Temple's inequality for hard-core bosons on a ring of eight sites

The bonds ⟨ij⟩ are 1–2, 1–8, 2–3, 3–4, 4–5, 5–6, 6–7, 7–8. N bosons, at most one to a site, have H = Σ [V nᵢnⱼ − t(bᵢ†bⱼ + bⱼ†bᵢ)]. Enclose the lowest eigenvalue E₀ for
  (a) N = 3; t = 2; V = −1
  (b) N = 3; t = 1; V = 4
  (c) N = 3; t = 2; V = 3

Bounds on energies and overlaps are rounded outwards (lower ones down, upper ones up). Percentages come from the rounded numbers as printed.

(a) No off-diagonal element is positive, so by Perron–Frobenius some ground state is nonnegative and has every symmetry. Up to the site permutations (1 2 3 4 5 6 7 8) and (1 3)(4 8)(5 7), the amplitudes (with their weights) are ψ₁ on 11100000 (8), ψ₂ on 11010000 (16), ψ₃ on 11001000 (16), ψ₄ on 10101000 (8), ψ₅ on 10100100 (8). The weight w counts the configurations that share an amplitude. H is symmetric for the squared norm Σ wψ², and ⟨H⟩ = Σ wψ(Hψ)/Σ wψ². On the amplitudes, H acts as
  (Hψ)₁ = −2ψ₁ − 4ψ₂
  (Hψ)₂ = −2ψ₁ − 3ψ₂ − 2ψ₃ − 2ψ₄
  (Hψ)₃ = −2ψ₂ − 3ψ₃ − 2ψ₄ − 2ψ₅
  (Hψ)₄ = −4ψ₂ − 4ψ₃ − 4ψ₅
  (Hψ)₅ = −4ψ₃ − 4ψ₄ − 4ψ₅

Delete row and column 4. What is left maps (3, 4, 4, 5) to (−22, −26, −30, −36), so none of its levels is below the smallest entry-by-entry ratio of the second vector to the first (Barta). By interlacing, the second level of these equations is at least β = −15/2. Then ⟨(H − E₀)(H − β)⟩ ≥ 0 gives E₀ ≥ ⟨H⟩ − σ²/(β − ⟨H⟩), for a state of variance σ² with ⟨H⟩ < β (Temple), while E₀ ≤ ⟨H⟩.

ψ = (1, 2, 3, 3, 4) has Hψ = (−10, −20, −27, −36, −40), and
  ⟨ψ|ψ⟩ = 8 + 64 + 144 + 72 + 128 = 416
  ⟨ψ|Hψ⟩ = −80 − 640 − 1296 − 864 − 1280 = −4160
  ⟨Hψ|Hψ⟩ = 800 + 6400 + 11664 + 10368 + 12800 = 42032
So ⟨H⟩ = −4160/416 = −10 and σ² = 42032/416 − (4160/416)² ≈ 1.0385. In terms of the three sums, Temple's bound is (β⟨ψ|Hψ⟩ − ⟨Hψ|Hψ⟩)/(β⟨ψ|ψ⟩ − ⟨ψ|Hψ⟩), so E₀ ≥ [−(15/2)·(−4160) − 42032]/[−(15/2)·416 + 4160] = −677/65 ≥ −10.4154.

ψ = (4, 8, 11, 14, 16) has Hψ = (−40, −82, −109, −140, −164), and
  ⟨ψ|ψ⟩ = 128 + 1024 + 1936 + 1568 + 2048 = 6704
  ⟨ψ|Hψ⟩ = −1280 − 10496 − 19184 − 15680 − 20992 = −67632
  ⟨Hψ|Hψ⟩ = 12800 + 107584 + 190096 + 156800 + 215168 = 682448
So ⟨H⟩ = −67632/6704 = −4227/419 ≤ −10.0883 and σ² = 682448/6704 − (67632/6704)² ≈ 0.0232. Then E₀ ≥ [−(15/2)·(−67632) − 682448]/[−(15/2)·6704 + 67632] ≥ −10.0973. This state's squared overlap with the ground state is at least (β − ⟨H⟩)/(β − E₀) (Eckart), and so by the lower bound at least 0.996.

Hence −10.0973 ≤ E₀ ≤ −10.0883, a gap of 0.11% of the trial energy's depth below the best unsymmetrized configuration (at −2). Numerically (uncertified) E₀ ≈ −10.09043, so the lower bound has 76% of the slack.

(b) Now
  (Hψ)₁ = 8ψ₁ − 2ψ₂
  (Hψ)₂ = −ψ₁ + 3ψ₂ − ψ₃ − ψ₄
  (Hψ)₃ = −ψ₂ + 3ψ₃ − ψ₄ − ψ₅
  (Hψ)₄ = −2ψ₂ − 2ψ₃ − 2ψ₅
  (Hψ)₅ = −2ψ₃ − 2ψ₄ − 2ψ₅

Delete row and column 5. What is left maps (1, 2, 2, 5) to (4, −2, −1, −8), so β = −8/5.

ψ = (0, 1, 1, 3, 4) has Hψ = (−2, −1, −5, −12, −16), and
  ⟨ψ|ψ⟩ = 16 + 16 + 72 + 128 = 232
  ⟨ψ|Hψ⟩ = −16 − 80 − 288 − 512 = −896
  ⟨Hψ|Hψ⟩ = 32 + 16 + 400 + 1152 + 2048 = 3648
So ⟨H⟩ = −896/232 = −112/29 ≤ −3.8620 and σ² = 3648/232 − (896/232)² ≈ 0.8086. Then E₀ ≥ [−(8/5)·(−896) − 3648]/[−(8/5)·232 + 896] = −173/41 ≥ −4.2196.

ψ = (0, 2, 4, 11, 15) has Hψ = (−4, −9, −16, −42, −60), and
  ⟨ψ|ψ⟩ = 64 + 256 + 968 + 1800 = 3088
  ⟨ψ|Hψ⟩ = −288 − 1024 − 3696 − 7200 = −12208
  ⟨Hψ|Hψ⟩ = 128 + 1296 + 4096 + 14112 + 28800 = 48432
So ⟨H⟩ = −12208/3088 = −763/193 ≤ −3.9533 and σ² = 48432/3088 − (12208/3088)² ≈ 0.0548. Then E₀ ≥ [−(8/5)·(−12208) − 48432]/[−(8/5)·3088 + 12208] = −9031/2271 ≥ −3.9767. This state's squared overlap with the ground state is at least 0.990.

Hence −3.9767 ≤ E₀ ≤ −3.9533, a gap of 0.59% of the trial energy's depth below the best unsymmetrized configuration (at 0). Numerically E₀ ≈ −3.9593, so the lower bound has 74% of the slack.

(c) Now
  (Hψ)₁ = 6ψ₁ − 4ψ₂
  (Hψ)₂ = −2ψ₁ + ψ₂ − 2ψ₃ − 2ψ₄
  (Hψ)₃ = −2ψ₂ + ψ₃ − 2ψ₄ − 2ψ₅
  (Hψ)₄ = −4ψ₂ − 4ψ₃ − 4ψ₅
  (Hψ)₅ = −4ψ₃ − 4ψ₄ − 4ψ₅

Delete row and column 5. What is left maps (1, 2, 2, 3) to (−2, −10, −8, −16), so β = −16/3.

ψ = (0, 1, 2, 3, 4) has Hψ = (−4, −9, −14, −28, −36), and
  ⟨ψ|ψ⟩ = 16 + 64 + 72 + 128 = 280
  ⟨ψ|Hψ⟩ = −144 − 448 − 672 − 1152 = −2416
  ⟨Hψ|Hψ⟩ = 128 + 1296 + 3136 + 6272 + 10368 = 21200
So ⟨H⟩ = −2416/280 = −302/35 ≤ −8.6285 and σ² = 21200/280 − (2416/280)² ≈ 1.2620. Then E₀ ≥ [−(16/3)·(−2416) − 21200]/[−(16/3)·280 + 2416] = −1559/173 ≥ −9.0116.

ψ = (1, 3, 5, 9, 12) has Hψ = (−6, −27, −43, −80, −104), and
  ⟨ψ|ψ⟩ = 8 + 144 + 400 + 648 + 1152 = 2352
  ⟨ψ|Hψ⟩ = −48 − 1296 − 3440 − 5760 − 9984 = −20528
  ⟨Hψ|Hψ⟩ = 288 + 11664 + 29584 + 51200 + 86528 = 179264
So ⟨H⟩ = −20528/2352 = −1283/147 ≤ −8.7278 and σ² = 179264/2352 − (20528/2352)² ≈ 0.0416. Then E₀ ≥ [−(16/3)·(−20528) − 179264]/[−(16/3)·2352 + 20528] ≥ −8.7402. This state's squared overlap with the ground state is at least 0.996.

Hence −8.7402 ≤ E₀ ≤ −8.7278, a gap of 0.14% of the trial energy's depth below the best unsymmetrized configuration (at 0). Numerically E₀ ≈ −8.7309, so the lower bound has 75% of the slack.